Bose–Hubbard model on the diamond lattice at fixed chemical potential: moment bootstrap

Each site of the infinite diamond lattice holds any number of bosons, n = b†b. A site has 4 neighbours.
H = −Σ_⟨ij⟩ (b_i†b_j + h.c.) + (5/2) Σ n_i(n_i − 1) − 2 Σ n_i.
Bound e, the lowest energy per site over all particle numbers.

Bounds and proved ranges are rounded outwards (lower ends down, upper ends up). Gaps come from the rounded bounds.

For a first lower bound, dropping (b_i − b_j)†(b_i − b_j) ≥ 0 from every bond leaves (5/2)n(n − 1) − 6n on each site. For n = 0, 1, 2, … this convex function starts 0, −6, −7, −3, 6, so e ≥ −7.

Trial states give the upper bounds −4.753 from a mean-field product with ⟨n⟩ = 1.48 and |⟨b⟩| = 1.14; −4.786 from a product of clusters of 4 sites.

The bootstrap works with the moments of a large periodic lattice's ground state, which stays a ground state when averaged over the space group, complex conjugation and the global phase. Let 1 be a neighbour of site 0, and average over the choices. Then
e = −2⟨n⟩ + (5/2)⟨b†²b²⟩ − 4⟨b₀†b₁⟩.
Minimizing this under constraints that the ground state obeys gives a lower bound. For any operators O, the matrix ⟨O†O′⟩ is positive (positivity), and ⟨[H, O]⟩ = 0 (stationarity). As no O can lower the energy, the matrix G(O, O′) = ½⟨O†[H, O′] + O′†[H, O]⟩ is positive too (stability). For example,
G(b, b) = 2⟨n⟩ − 5⟨b†²b²⟩ + 4⟨b₀†b₁⟩
G(b†, b†) = −2 + 8⟨n⟩ + 5⟨b†²b²⟩ − 4⟨b₀†b₁⟩
G(n, n) = 4⟨b₀†b₁⟩
G(b², b²) = −⟨b†²b²⟩ − 10⟨b†³b³⟩ + 8⟨b₀†²b₀b₁⟩
G(b†b², b†b²) = −3⟨b†²b²⟩ − 13⟨b†³b³⟩ − 5⟨b†⁴b⁴⟩ + 8⟨b₀†²b₀b₁⟩ + 4⟨b₀†³b₀²b₁⟩
G(b†², b†²) = 2 + 64⟨n⟩ + 61⟨b†²b²⟩ + 10⟨b†³b³⟩ − 16⟨b₀†b₁⟩ − 8⟨b₀†²b₀b₁⟩
G(b, b†b²) = −3⟨b†²b²⟩ − 5⟨b†³b³⟩ + 4⟨b₀†²b₀b₁⟩

The first rung is positivity for the operators 1, b₀², b₀³, and b, b† and n on site 0 and its 4 neighbours. Later rungs add stationarity and stability, which grow with the moments in use, and these groups of operators with their adjoints (not counting any that the first rung has):
hops (8 operators): b_i†b_j, n_j on bonds at site 0
far (24 operators): b within two steps
two-step (36 operators): b_i†b_k for two-step paths that contain site 0
cubics (42 operators): b_i, n_i b_i, n_i b_j, b_i†b_j² on the hops' bonds
pairs (17 operators): b_i², b_i b_j there
quartics (25 operators): b_i†²b_i², b_i†²b_i b_j, n_i n_j there
integers: ⟨O†(n₀ − m)(n₀ − m − 1)O′⟩ is positive, for m = 0…3 and O of degree 2 or less
Each dual certificate is checked in interval arithmetic. Its residual is controlled by a priori bounds ⟨b†ᵏbᵏ⟩ ≤ 2.2, 2.7, 2.9, 3.9, … for k = 1, 2, …, which follow from G(bᵏ, bᵏ) ≥ 0.

Each row keeps the earlier constraints. Where there was a choice, the first column shows the gap that each candidate would leave, and the best was taken. Gaps to −4.786 are relative to the size of the best trial state's hopping energy, which is 5.24.
gap if added | added | moments | largest matrix | e ≥ | gap | seconds (other candidates excluded)
– | first rung | 7 | 6 | −7.226 | 47% | 0.02
– | stationarity and stability | 11 | 6 | −7.226 | 47% | 0.02
hops 11%, far 47%, two-step 23%, cubics 16%, pairs 47%, quartics 37%, integers 42% | hops | 32 | 14 | −5.344 | 11% | 0.03
far 11%, two-step 7.7%, cubics 7.2%, pairs 8.5%, quartics 6.7%, integers 11% | quartics | 73 | 39 | −5.137 | 6.7% | 0.06
far 6.7%, two-step 4.5%, cubics 6.0%, pairs 6.7%, integers 6.5% | two-step | 129 | 75 | −5.023 | 4.5% | 0.2
far 4.1%, cubics 4.1%, pairs 4.4%, integers 4.5% | far | 138 | 75 | −5.001 | 4.1% | 0.2
cubics 3.3%, pairs 4.1%, integers 4.1% | cubics | 245 | 75 | −4.959 | 3.3% | 0.4
pairs 3.3%, integers 3.3% | integers | 251 | 75 | −4.958 | 3.3% | 0.5
– | pairs | 251 | 75 | −4.958 | 3.3% | 0.6
The last rung has 28 stationarity equations. Its gap is 5.9% without stability, 4.3% without quartics, 4.3% without two-step, 4.1% without far, 4.0% without cubics, 3.9% without hops, 3.4% without stationarity and still 3.3% without integers or without pairs.

Some optimal moments of the first and last rungs follow. They are uncertified, and quantities at an optimum use their unrounded values. Extremizing a moment on the last rung, with the energy held below the best trial state's, proves a range for it. A dash marks a first-rung moment that isn't in e.
moment | first rung | last rung | proved range
⟨n⟩ | 1.70 | 1.50 | 1.38 to 1.58
⟨b†²b²⟩ | 1.19 | 1.36 | 1.11 to 1.54
⟨b₀†b₁⟩ | 1.70 | 1.34 | 1.19 to 1.41
⟨n₀n₁⟩ | – | 2.15 | 1.83 to 2.39
⟨b†³b³⟩ | – | 0.68 | 0.46 to 0.82
At the last optimum, G(b, b†b²)² ≤ G(b, b) G(b†b², b†b²) reads 1.19² ≤ 1.56 × 2.85. The density is strictly between 1 and 2, which excludes a Mott insulator of integer filling. In all, −4.958 ≤ e ≤ −4.786. Fitted to the last rung's moments, the operator A ≈ b₀ + 0.55n₀b₀ − 0.41 Σ_j b_j + 0.038n₀ Σ_j b_j − 0.049 Σ_j n_j b_j has ⟨A†A⟩ = 0.0028 before rounding, against 1.5 for its first term alone, so its square is a nearly tight constraint.

With stationarity, stability, hops, quartics and two-step added, at other chemical potentials:
coefficient of Σ n | e ≥ | trial state's e | ⟨n⟩
1/2 | −1.94 | −1.75 | 0.67 to 1.10
−3/4 | −3.32 | −3.10 | 0.93 to 1.37
−13/4 | −7.07 | −6.80 | 1.48 to 1.90
−9/2 | −9.44 | −9.14 | 1.74 to 2.17